Is Seidl's plan optimal for four electrons with a softened Coulomb repulsion?

On a continuous line, the unit cells from x = 0 to 11 have constant densities ρ = A 0.4, B 0.55, C 0.25, D 0.8, E 0.2, F 0.2, G 0.5, H 0.25, J 0.35, K 0.25, L 0.25. Pairs at distance d repel with w = 1/√(d² + 12.25). V is the least mean repulsion of any plan, a joint distribution of the 4 positions with density ρ.

Bounds on V are rounded outwards (lower ones down, upper ones up), and percentages come from the printed numbers. Numbers after “at least” are rounded down, and those after “within” up, as is the constant κ.

With ∫xρ = 19.55 and ∫x²ρ ≈ 133.733, the mean d² of a pair is at most (2/3)(133.733 − 382.203/4) ≈ 25.45, which would need a fixed centre of mass. As w is falling and convex in d², V ≥ 0.977.

The running totals of ρ are 0.4, 0.95, 1.2, 2, 2.2, 2.4, 2.9, 3.15, 3.5, 3.75, 4. Seidl's plan puts particles where they reach t, t + 1, t + 2 and t + 3, for t uniform in (0, 1), moving linearly through
t | positions | repulsion, at the unrounded positions
0 | 0, 2.2, 4, 7.4 | 1.171
0.15 | 0.38, 2.8, 4.75, 8 | 1.151
0.2 | 0.5, 3, 5, 8.14 | 1.148
0.4 | 1, 3.25, 6, 8.71 | 1.127
0.5 | 1.18, 3.38, 6.2, 9 | 1.119
0.75 | 1.64, 3.69, 6.7, 10 | 1.082
0.9 | 1.91, 3.88, 7, 10.6 | 1.062
0.95 | 2, 3.94, 7.2, 10.8 | 1.053
1 | 2.2, 4, 7.4, 11 | 1.051
Integrating over t gives V ≤ 1.112677. The plan would be optimal if w were convex in d, but w is concave below d ≈ 2.47. The tangent at d = 4.46 stays under w down to 0, and using it on that stretch makes w convex and gives V ≥ 1.091286. The two differ because neighbours come within 1.80.

A plan on cell centres becomes a continuous one, with the same distances, when all particles slide together across their cells. This one gives V ≤ 1.1136:
probability | cells | d | repulsion, rounded
0.05 | ACFH | 2, 5, 7, 3, 5, 2 | 0.24807 + 0.16385 + 0.12778 + 0.21693 + 0.16385 + 0.24807 = 1.16855
0.2 | ADEJ | 3, 4, 8, 1, 5, 4 | 0.21693 + 0.18814 + 0.11452 + 0.27472 + 0.16385 + 0.18814 = 1.14630
0.15 | ADFJ | 3, 5, 8, 2, 5, 3 | 0.21693 + 0.16385 + 0.11452 + 0.24807 + 0.16385 + 0.21693 = 1.12415
0.1 | BCHH | 1, 6, 6, 5, 5, 0 | 0.27472 + 0.14396 + 0.14396 + 0.16385 + 0.16385 + 0.28571 = 1.17605
0.2 | BDGK | 2, 5, 8, 3, 6, 3 | 0.24807 + 0.16385 + 0.11452 + 0.21693 + 0.14396 + 0.21693 = 1.10426
0.25 | BDGL | 2, 5, 9, 3, 7, 4 | 0.24807 + 0.16385 + 0.10356 + 0.21693 + 0.12778 + 0.18814 = 1.04833
0.05 | CCGK | 0, 4, 7, 4, 7, 3 | 0.28571 + 0.18814 + 0.12778 + 0.18814 + 0.12778 + 0.21693 = 1.13448

For a lower bound, take any plan and round each coordinate up or down at random, independently and without bias, to a mesh of spacing h. That adds a variance of h²/6 on average, so if w″ ≤ κ the repulsion rises by at most κh²/6 for each pair, or κh² in all. Here w″ peaks at d² = 18.375, and κ = 0.00473 suffices. Whatever the plan, each cell's weight goes equally to its ends, giving node occupations m. So for any potential u on the nodes, the rounded plan costs at least the mesh bound, Σmu + min(repulsion − Σu), minimized over all their configurations. For h = 1, with an optimal u rounded:
x = 0, 1, 2, 3, 4, 5, 6, 7, 8, 9, 10, 11: m = 0.2, 0.475, 0.4, 0.525, 0.5, 0.2, 0.35, 0.375, 0.3, 0.3, 0.25, 0.125; u = 0.1081, 0.1768, 0.2375, 0.2679, 0.2849, 0.2732, 0.2481, 0.2259, 0.1749, 0.1113, 0.0546, 0
Rounded down, Σmu is 0.80939 and the minimum is 0.29999, with particles at 2, 2, 6 and 8.

Finer meshes, with upper bounds from sliding plans across cells of side h (the best of which stands for V in gap/V), give
h | nodes | mesh bound | κh², rounded up | V ≥ | V ≤ | gap/V | time
1 | 12 | 1.1093 | 0.0048 | 1.1045 | 1.1136 | 0.82% | 0.03 s
1/2 | 23 | 1.11029 | 0.00119 | 1.10910 | 1.11158 | 0.22% | 0.04 s
1/4 | 45 | 1.11056 | 0.00030 | 1.11026 | 1.11092 | 0.059% | 0.2 s
1/8 | 89 | 1.110642 | 0.000074 | 1.110568 | 1.110732 | 0.015% | 2 s

In the finest mesh plan, particles can coincide, and the centre of mass has variance 0.32, against 0.55 in Seidl's. A particle's mean distance to its nearest neighbour, by its cell, is (uncertified)
cell | A | B | C | D | E | F | G | H | J | K | L
Seidl's plan | 2.36 | 2.09 | 1.89 | 2.12 | 1.90 | 2.37 | 2.93 | 3.30 | 2.92 | 3.05 | 3.51
mesh plan | 2.86 | 1.89 | 0.82 | 1.85 | 0.90 | 2.39 | 2.99 | 0.98 | 3.47 | 3.25 | 3.75

The best of these bounds are 1.110568 ≤ V ≤ 1.110732, so Seidl's plan is too high by at least 0.17%. Changing the range in w = 1/√(d² + s), and taking the better of the mesh h = 1/8 and the bounds from Seidl's plan:
s | V ≥ | V ≤ | Seidl's plan | which is
1 | 1.5811 | 1.5812 | 1.5812 | optimal, as the tangent at d = 1.28 leaves w unchanged at all its distances
4 | 1.38645 | 1.38680 | 1.38680 | within 0.026%, but not proved optimal
30.25 | 0.85053 | 0.85061 | 0.85489 | too high by at least 0.50%
110.25 | 0.520203 | 0.520223 | 0.522205 | too high by at least 0.38%